Rydberg blockade on a 13-site patch of the triangular lattice, at detuning Δ = 1.5

13 atoms sit on a triangular grid of spacing 1 (dots are empty):
   1   2   3
 4   5   6   7
   8   9  10
 .  11  12   .
   .  13   .
A radius of 1.9 blockades 42 pairs. No such pair may be doubly excited. In units of half the Rabi frequency, H = −Σ σˣᵢ − Δk on the allowed configurations, where k counts excited atoms and Δ = 1.5. Bound the lowest energy E₀.

Bounds, including those on Hψ/ψ, ⟨k⟩ and the cliques' levels, are rounded outwards (lower ones down, upper ones up). Widths come from the printed bounds.

Keeping the blockade only inside the cliques {1,2,4,5}, {3,6,7,10}, {8,9,11,12}, {13} enlarges the space, which can only lower the energy. Each clique is then a superatom whose drive grows as √size, with lowest level −(1.5 + √(2.25 + 4×4))/2 > −2.887 and −(1.5 + √(2.25 + 4×1))/2 = −2, so E₀ ≥ −3×2.887 − 2 = −10.661.

Off-diagonal elements are ≤ 0, so E₀ ≥ min Hψ/ψ for any ψ > 0 (Barta). The N(k) configurations with k excitations leave at most F(k) atoms free to be excited. Take ψ = 0.83ᵏ. Then Hψ/ψ (last column) is lowest for an excited set that leaves the most free:
k | N | such a set | its free atoms | F | −k/0.83 − 1.5k − 0.83F ≥
0 | 1 | {} | {1…13} | 13 | −10.79
1 | 13 | {13} | {1…8,10} | 9 | −10.18
2 | 36 | {1,3} | {9,11,12,13} | 4 | −8.73
3 | 25 | {2,8,10} | {13} | 1 | −8.95
4 | 1 | {2,8,10,13} | {} | 0 | −10.82
So this ψ gives E₀ ≥ −10.82. From above, ψ = 0.9ᵏ weights the rows by N×0.81ᵏ ≈ 1, 10.5, 23.6, 13.3, 0.430. The unrounded weights give ⟨k⟩ ≥ 2.033, so E₀ ≤ −(1.5 + 2/0.9)⟨k⟩ ≤ −7.56.

Now let ψ be any function of k. Barta gives E₀ ≥ −9.25 if every ratio r(k) = ψ(k+1)/ψ(k) has F(k)r(k) ≤ 9.25 − 1.5k − k/r(k−1). Rounding each down:
  r(0) = 9.25/13 → 0.7115
  r(1) = (9.25 − 1.5 − 1/0.7115)/9 → 0.7049
  r(2) = (9.25 − 3 − 2/0.7049)/4 → 0.8531
  r(3) = (9.25 − 4.5 − 3/0.8531)/1 → 1.2334
and finally 9.25 − 6 − 4/1.2334 ≈ 0.0069 ≥ 0. This is a tridiagonal eigenproblem with squared off-diagonals (k+1)F(k) = 13, 18, 12, 4. Rayleigh's upper bound replaces F(k) by its mean (k+1)N(k+1)/N(k), giving 13, 2²×36/13 ≈ 11.1, 3²×25/36 ≈ 6.25, 4²×1/25 ≈ 0.640.

Or each excited atom brings its own factor:
atoms | neighbours | factor | true occupation ≈
13 | 13: {9,11,12} | 1.1 | 0.73
1, 3 | 1: {2,4,5,6,8} | 0.58 | 0.05
4, 7 | 4: {1,2,5,8,9} | 0.58 | 0.06
11, 12 | 11: {5,8,9,10,12,13} | 0.58 | 0.02
2 | 2: {1,3…7,9} | 1.1 | 0.54
8, 10 | 8: {1,4,5,6,9,11,12} | 1.1 | 0.59
5, 6 | 5: {1,2,3,4,6,8,9,10,11} | 0.58 | 0.01
9 | 9: {2,4…8,10,11,12,13} | 0.58 | 0.003
Of the 76 configurations, none is worse than the first of these three:
  {4,6,11} excited, none free: −4.5 − 3/0.58 ≥ −9.673
  {4,7,11} excited, none free: −4.5 − 3/0.58 ≥ −9.673
  {3,4,11} excited, none free: −4.5 − 3/0.58 ≥ −9.673
So E₀ ≥ −9.673, against −10.82 with one factor.

Barta's and Rayleigh's bounds, each optimized separately, with parameters counted after symmetry and widths relative to the 2.1664 that driving provably gains below −6:
  ψ(k), from the two tridiagonal eigenvalues (4 parameters): [−9.2490, −7.6880], 72%
  a factor per excited atom (8 parameters): [−9.6427, −8.1035], 71%
  × a function of k (11 parameters): [−8.8712, −8.1180], 35%
  × a factor per free atom (18 parameters): [−8.3186, −8.1532], 7.6%
  × pair factors at distance 2 in the blockade graph (35 parameters): [−8.1833, −8.1659], 0.80%
  eigenvector (all 76 configurations): [−8.1665, −8.1664]

Elsewhere ψ(k) gives [−2.68, −2.43] at Δ = −4, [−6.33, −5.23] at Δ = 0, [−10.54, −8.89] at Δ = 2 and [−80.21, −80.03] at Δ = 20. For large Δ the ends approach −4Δ − 4/Δ and −4Δ − 0.640/Δ.